The fourth electron miniband of a nonpolar ZnO/MgZnO superlattice with eight layers in 17.2 nm

At zero in-plane momentum, an electron's envelope u(z) has H = −(d/dz) p (d/dz) + V, with p = (38.1/m) meV nm² for a relative mass m. These model layers repeat without end:

layer | material | d (nm) | V (meV) | m
1 | Mg0.3Zn0.7O | 0.8 | 420 | 0.3
2 | ZnO | 3.5 | 0 | 0.24
3 | Mg0.3Zn0.7O | 1.2 | 420 | 0.3
4 | ZnO | 4 | 0 | 0.24
5 | Mg0.3Zn0.7O | 1.2 | 420 | 0.3
6 | ZnO | 3.5 | 0 | 0.24
7 | Mg0.3Zn0.7O | 0.5 | 420 | 0.3
8 | ZnO | 2.5 | 0 | 0.24

Enclose miniband 4 for all Bloch vectors, in meV.

All bounds are rounded outwards (lower ones down, upper ones up). Widths, gaps and percentages come from the printed bounds.

A free (Neumann) cut lets u jump, so it can only lower the levels. A hard (Dirichlet) one forces u = 0, and can only raise them. Neither leaves any dependence on the Bloch vector. Cutting all eight interfaces leaves boxes with levels V + p(jπ/d)², from j = 0 if free and j = 1 if hard. Here p ≈ 127, 158.75, 127, 158.75, 127, 158.75, 127, 158.75 and pπ²/d² ≈ 1958, 128, 870, 97.9, 870, 128, 5014, 251. Rounded outwards, the free levels start 0, 0, 0, 0, 97 and the hard ones 98, 128, 128, 251, 392.

Cutting through the middles of layers 1, 3, 5 and 7 leaves four wells.

between layers | lowest free levels ≥ | lowest hard levels ≤
1 and 3 | 52.73, 212.82 | 78.34, 314.29
3 and 5 | 47.50, 185.90 | 60.39, 241.96
5 and 7 | 46.57, 203.86 | 83.24, 333.69
7 and 1 | 63.90, 305.09 | 151.54, 610.21

Sorted, these put miniband 4 in [63.90, 151.54] and miniband 5 above 185.90, which proves a gap between them.

Each level is certified by a count. A layer's solution with end values u and w gives ⟨H − E⟩ = a(u² + w²) − 2buw, where q = √(|E − V|/p), a = pq cot qd and b = pq/sin qd (hyperbolic if E < V). Adding these forms gives an exact Schur complement, a cyclic matrix in which neighbouring interfaces couple by −b (the last by +b if u is antiperiodic). So the levels below E number Σ ⌊qd/π⌋, over layers with E > V, plus that matrix's negative pivots (Wittrick–Williams).

By Floquet theory the bottom of miniband 4 is the fourth antiperiodic level. At E = 107.55, with p and q unrounded in the later columns:

layer | E − V | q | qd | a | b
1 | −312.45 | 1.5685 | 1.255 | 234.457 | 123.649
2 | 107.55 | 0.8231 | 2.881 | −489.665 | 506.800
3 | −312.45 | 1.5685 | 1.882 | 208.656 | 62.097
4 | 107.55 | 0.8231 | 3.292 | 860.051 | −869.920
5 | −312.45 | 1.5685 | 1.882 | 208.656 | 62.097
6 | 107.55 | 0.8231 | 2.881 | −489.665 | 506.800
7 | −312.45 | 1.5685 | 0.784 | 304.058 | 229.717
8 | 107.55 | 0.8231 | 2.058 | −69.182 | 147.850

From the interface before layer 1, the diagonal is 165.275, −255.208, −281.009, 1068.707, 1068.707, −281.009, −185.607, 234.876 and the corner entry 147.850. These rounded entries have pivots 165, −348, 458, 1060, 355, −292, 694, 0.039, of the same signs as the exact ones, so the count is 1 + 2 = 3 and the bottom is above 107.55.

The top of miniband 4 is the fourth periodic level. At E = 108.24:

layer | E − V | q | qd | a | b
1 | −311.76 | 1.5668 | 1.253 | 234.305 | 123.714
2 | 108.24 | 0.8257 | 2.890 | −510.080 | 526.654
3 | −311.76 | 1.5668 | 1.880 | 208.465 | 62.164
4 | 108.24 | 0.8257 | 3.303 | 805.515 | −816.111
5 | −311.76 | 1.5668 | 1.880 | 208.465 | 62.164
6 | 108.24 | 0.8257 | 2.890 | −510.080 | 526.654
7 | −311.76 | 1.5668 | 0.783 | 303.951 | 229.767
8 | 108.24 | 0.8257 | 2.064 | −70.513 | 148.846

From the interface before layer 1, the diagonal is 163.792, −275.775, −301.615, 1013.980, 1013.980, −301.615, −206.129, 233.438 and the corner entry −148.846. These rounded entries have pivots 164, −369, 450, 1005, 352, −313, 681, −0.10, of the same signs as the exact ones, so the count is 1 + 3 = 4 and the top is below 108.24.

Bisecting on the same count gives the levels for each choice of cut:

cut at | bottom ≥ | top ≤ | excess over the last row's width | time
every interface | 0 | 251 | 3.7×10⁴% | –
every barrier | 63.90 | 151.54 | 1.3×10⁴% | 0.6 s
middle of layer 1 only | 93.2 | 120.3 | 3897% | 0.1 s on average
middle of layer 2 only | 67 | 201 | 2.0×10⁴% | –
middle of layer 3 only | 107.14 | 108.72 | 133% | –
middle of layer 4 only | 66 | 202 | 2.0×10⁴% | –
middle of layer 5 only | 106.10 | 109.83 | 450% | –
middle of layer 6 only | 67 | 201 | 2.0×10⁴% | –
middle of layer 7 only | 81.0 | 127.8 | 6803% | –
middle of layer 8 only | 105.9 | 201.8 | 1.4×10⁴% | –
no cut | 107.553 | 108.231 | – | 0.1 s

The free cut in layer 7 loses about 27 at the bottom. Adding γu² just after it and subtracting γu² just before it changes nothing in the uncut crystal, but makes the bound 99.143 at γ = 130, 107.484 at γ = 260 and 89.094 at γ = 530 meV nm. These γ are chosen from the uncut crystal's edge state, as about half, once and twice its p(du/dz)/u ≈ 264 there.

With no cut, the bottom is also at most 107.554 and the top at least 108.230, so the width lies in [0.676, 0.678]. Miniband 3 ends in [66.211, 66.212], so the gap below lies in [41.341, 41.343]. Miniband 5 starts in [201.998, 201.999], so the gap above lies in [93.767, 93.769].